Random isotopes in a harmonic checkerboard lattice: the zero-point energy

Atoms of mass 1 on the infinite checkerboard lattice (a square lattice with both diagonals in every second square) have one displacement x each. A site has 4 square bonds and 2 diagonal bonds. A bond costs ½K(x_i − x_j)², with K = 1 (square) and 3 (diagonal). Independently, with probability 1/2, each atom has its mass multiplied by 1/9.
Bound the quantum ground-state energy per atom, e, with ħ = 1.

Bounds and ranges, including those in percent, are rounded outwards (lower ends down, upper ends up). Gaps and other percentages come from the printed bounds.

Let ξ = 1 or 9 be the factor on an atom's inverse mass, so that ξ_k = ⟨ξᵏ⟩ = 5, 41, 365, 3281, 29525. With D the force-constant matrix in mass-weighted coordinates, e = ½ tr √D per atom. This is 1.5217 to 1.5218 if every ξ = 1, and 4.5653 to 4.5654 if every ξ = 9. It is jointly concave in the ξ's and, as a trace norm, jointly convex in their square roots. By Jensen's inequality, the uniform crystal with ξ = 5 gives e ≤ 3.403, and that with ξ = 4 = ⟨√ξ⟩² gives e ≥ 3.043. The latter is also the energy of two pure domains, up to rounding.

At most μ₀ = 1 mode per atom can have ω > 0. The moments μ_k = tr Dᵏ per atom are sums over closed walks on the atoms. Staying has the weight 10/m, and stepping along a bond −K/m. Using one atom j times brings a factor ξ_j:
μ₁ = 10ξ₁ = 50
μ₂ = 100ξ₂ + 22ξ₁² = 4650
μ₃ = 1000ξ₃ + 660ξ₁ξ₂ − 36ξ₁³ = 495800
μ₄ = 10000ξ₄ + 8800ξ₁ξ₃ + 4566ξ₂² − 804ξ₁²ξ₂ + 80ξ₁⁴ = 55771346
μ₅ = 100000ξ₅ + 110000ξ₁ξ₄ + 118300ξ₂ξ₃ − 2100ξ₁²ξ₃ − 2760ξ₁ξ₂² + 1360ξ₁³ξ₂ − 120ξ₁⁵ = 6491644200

Now 2e sums ω over the modes, and μ_k sums ω²ᵏ. By Hölder's inequality, e ≤ ½√(μ₀μ₁) ≤ 3.5356 and e ≥ ½√(μ₁³/μ₂) ≥ 2.5923. Polynomials that are nonnegative for ω ≥ 0 and have no odd power beyond ω, summed over the modes, do better:
(ω − 4)²(ω − 10)²(ω² + 28ω + 236) = ω⁶ − 272ω⁴ + 35376ω² − 219520ω + 377600 ≥ 0, so 439040e ≤ 377600μ₀ + 35376μ₁ − 272μ₂ + μ₃, or e ≤ 3.1373.
ω(ω − 6)²(ω − 11)²(355ω³ + 12070ω² + 145099ω + 648516) = 355ω⁸ − 115826ω⁶ + 13498435ω⁴ − 823218660ω² + 2824935696ω ≥ 0, so 5649871392e ≥ 823218660μ₁ − 13498435μ₂ + 115826μ₃ − 355μ₄, or e ≥ 2.8356.

Such polynomials with n double roots need the moments up to μ_2n, and the best roots are Gauss nodes. The moments are exact, from an expansion in the fluctuations of ξ with the listed number of terms.
n | μ_2n/μ_(2n−1) | terms | e ≥ | e ≤ | gap/upper bound | seconds from n − 1 to n
2 | 112 | 410 | 2.839 | 3.131 | 9.3% | 0.002
3 | 119 | 3234 | 2.975 | 3.082 | 3.5% | 0.005
4 | 124 | 23270 | 3.026 | 3.072 | 1.5% | 0.03
5 | 127 | 160970 | 3.0396 | 3.0677 | 0.92% | 0.2
6 | 129 | 1077628 | 3.0468 | 3.0646 | 0.58% | 2
In all, 3.0468 ≤ e ≤ 3.0646.

The random mixture lies 0.1% to 0.7% above two pure domains, so zero-point motion strictly favours demixing. At other probabilities, with n = 5 or the domains for the lower bound:
probability | μ₁ | μ₂ | e ≥ | e ≤ | excess over domains
0.1 | 18 | 971.28 | 1.8260 (domains) | 1.8367 | at most 0.59%
0.25 | 30 | 2298 | 2.2826 (domains) | 2.3010 | at most 0.81%
0.75 | 70 | 7178 | 3.8044 (domains) | 3.8226 | at most 0.48%
0.9 | 82 | 8779.28 | 4.2609 (domains) | 4.2708 | at most 0.24%